The order of the levels of a one-electron model of K

In the continuum in three dimensions, H = −½∇² + V(r) in atomic units, with V(r) = −(1 + 18/(1 + 2.4(e^(1.4r) − 1)))/r. The parameters are round model values. A level's label starts with its number of radial nodes plus ℓ + 1. In what order do the bound levels come, as 19 spin-½ particles fill them, and how short a proof does each step have?

Bounds are rounded outwards (lower ones down, upper ones up), and each staircase's heights away from the curve that it bounds, sometimes with an extra margin. Gaps between levels come from the printed numbers.

At a fixed energy ε, w = √r times the radial function obeys w″ = Qw in the variable ln r, with Q = (ℓ + ½)² + 2r²(V − ε). By Sturm's theorem its zeros count the sector's levels below ε, and raising Q can only remove zeros. So a staircase above Q can prove that one level is below ε, and a staircase below Q that the next is above. The table lists consecutive levels from a validated integration, with the running number of states. It then gives the gap to the next level, between the middles of their intervals and relative to the lower one's binding energy, a separating ε, and the fewest steps found for the two staircases, with at most 60 each and round radii.

level | E between | states | gap | ε | steps
1s | −130.3 and −130.2 | 2 | 90% | −48 | 5 + 4
2s | −12.59 and −12.58 | 4 | 19% | −10.9 | 50 + 43
2p | −10.17 and −10.16 | 10 | 90% | −6 | 9 + 5
3s | −1.027 and −1.026 | 12 | 52% | −0.7 | 34 + 25
3p | −0.4958 and −0.4957 | 18 | 71% | −0.25 | 15 + 12
4s | −0.1431 and −0.1430 | 20 | 36% | −0.11 | 21 + 13
4p | −0.09179 and −0.09178 | 26 | 35% | −0.08 | 26 + 14
5s | −0.05992 and −0.05991 | 28 | 3.8% | – | none found
3d | −0.05762 and −0.05761 | 38 | – | – | –
In this model the 19 particles leave one place free in 4s.

Three of these pairs of staircases are written out below. On a step of height ±k², let a be k times its length in ln r. Then y = w′/w becomes k(y + k tanh a)/(k + y tanh a) for +k², and k(y − k tan a)/(k + y tan a) for −k². A finite first step starts w at y = k, and the last step adds a zero if it's entered with y < −k. A wall is an infinitely high step, which starts w at zero or ends the count. Each row gives the radius where a step ends, its height (proved in interval arithmetic), a, the new y and the zeros so far. The proof itself uses unrounded a and y.

For 2p < −6, Q = 2.25 − 2r + 12r² − 180r/(12e^(1.4r) − 7), and a staircase above Q must give at least one zero:
r | height | a | y | zeros
0.056 | 2.26 | – | 1.503 | 0
0.096 | 0.49 | 0.3773 | 0.9897 | 0
0.14 | −0.4 | 0.2386 | 0.6054 | 0
0.205 | −1.11 | 0.4018 | 0.1268 | 0
0.4 | −1.76 | 0.8868 | −1.343 | 0
0.51 | −0.89 | 0.2292 | −2.340 | 0
0.68 | 1.36 | 0.3355 | −5.596 | 0
1.2 | 13.37 | 2.077 | 4.249 | 1
∞ | wall | – | – | 1

For 3s > −6, Q = 0.25 − 2r + 12r² − 180r/(12e^(1.4r) − 7), and a staircase below Q must give at most two zeros:
r | height | a | y | zeros
0.0053 | 0.05 | – | 0.2236 | 0
0.017 | −0.36 | 0.6993 | −0.2140 | 0
0.04 | −1.08 | 0.8892 | −2.004 | 0
0.81 | −4.07 | 6.069 | −1.286 | 2
∞ | 1.69 | – | k ≈ 1.300 | 2

For 3p < −0.25, Q = 2.25 − 2r + 0.5r² − 180r/(12e^(1.4r) − 7), and a staircase above Q must give at least two zeros:
r | height | a | y | zeros
0.045 | 2.26 | – | 1.503 | 0
0.081 | 0.76 | 0.5124 | 1.056 | 0
0.115 | −0.17 | 0.1445 | 0.7254 | 0
0.15 | −0.89 | 0.2507 | 0.4043 | 0
0.19 | −1.49 | 0.2885 | 0.03818 | 0
0.24 | −2.06 | 0.3353 | −0.4577 | 0
0.33 | −2.61 | 0.5145 | −1.632 | 0
1.15 | −3.28 | 2.261 | 0.2683 | 1
1.45 | −2.69 | 0.3802 | −0.3634 | 1
1.75 | −2.1 | 0.2725 | −0.8263 | 1
2.15 | −1.37 | 0.2409 | −1.348 | 1
2.8 | −0.27 | 0.1373 | −2.212 | 1
3.9 | 1.81 | 0.4458 | −5.283 | 1
7.1 | 13.26 | 2.182 | 4.183 | 2
∞ | wall | – | – | 2

For 4s > −0.25, Q = 0.25 − 2r + 0.5r² − 180r/(12e^(1.4r) − 7), and a staircase below Q must give at most three zeros:
r | height | a | y | zeros
0.0037 | 0.11 | – | 0.3317 | 0
0.01 | −0.12 | 0.3444 | 0.1544 | 0
0.0175 | −0.38 | 0.3450 | −0.06159 | 0
0.03 | −0.79 | 0.4791 | −0.5428 | 0
0.053 | −1.47 | 0.6900 | −2.448 | 0
0.155 | −3.58 | 2.030 | 0.3803 | 1
0.23 | −4.52 | 0.8390 | −1.657 | 1
1.8 | −5.97 | 5.027 | 1.897 | 3
2.55 | −4.01 | 0.6975 | 0.1220 | 3
3.6 | −2.7 | 0.5666 | −0.8818 | 3
5.4 | −0.83 | 0.3694 | −1.974 | 3
∞ | 3.98 | – | k ≈ 1.995 | 3

For 4s < −0.11, Q = 0.25 − 2r + 0.22r² − 180r/(12e^(1.4r) − 7), and a staircase above Q must give at least four zeros:
r | height | a | y | zeros
0.0051 | 0.26 | – | 0.5099 | 0
0.011 | 0.06 | 0.1883 | 0.4004 | 0
0.017 | −0.15 | 0.1686 | 0.2844 | 0
0.024 | −0.36 | 0.2069 | 0.1441 | 0
0.031 | −0.59 | 0.1966 | −0.008529 | 0
0.04 | −0.82 | 0.2308 | −0.2218 | 0
0.051 | −1.09 | 0.2536 | −0.5212 | 0
0.067 | −1.41 | 0.3240 | −1.079 | 0
0.165 | −1.83 | 1.219 | 4.059 | 1
0.225 | −3.73 | 0.5990 | 1.126 | 1
0.285 | −4.47 | 0.4998 | −0.02232 | 1
0.39 | −5.01 | 0.7021 | −1.932 | 1
1.2 | −5.59 | 2.657 | −0.4812 | 2
1.6 | −5.11 | 0.6503 | −2.626 | 2
5 | −4.31 | 2.366 | −0.2625 | 3
6.2 | −3.7 | 0.4138 | −1.178 | 3
7.4 | −2.5 | 0.2798 | −2.076 | 3
8.8 | −0.31 | 0.09647 | −3.333 | 3
11 | 4.88 | 0.4929 | −7.471 | 3
17 | 29.84 | 2.378 | 6.103 | 4
∞ | wall | – | – | 4

For 4p > −0.11, Q = 2.25 − 2r + 0.22r² − 180r/(12e^(1.4r) − 7), and a staircase below Q must give at most two zeros:
r | height | a | y | zeros
0.06 | 0.34 | – | 0.5831 | 0
0.085 | −0.27 | 0.1810 | 0.4049 | 0
0.11 | −0.8 | 0.2306 | 0.1762 | 0
0.145 | −1.43 | 0.3304 | −0.2227 | 0
0.185 | −2.01 | 0.3454 | −0.7767 | 0
0.255 | −2.77 | 0.5341 | −2.432 | 0
2.05 | −4.09 | 4.215 | 5.062 | 2
2.9 | −2.73 | 0.5731 | 1.342 | 2
6.2 | −2.46 | 1.192 | −0.8245 | 2
7.6 | −1.71 | 0.2662 | −1.426 | 2
9.2 | −0.25 | 0.09553 | −2.029 | 2
12 | 2.47 | 0.4176 | −2.873 | 2
∞ | 9.92 | – | k ≈ 3.150 | 2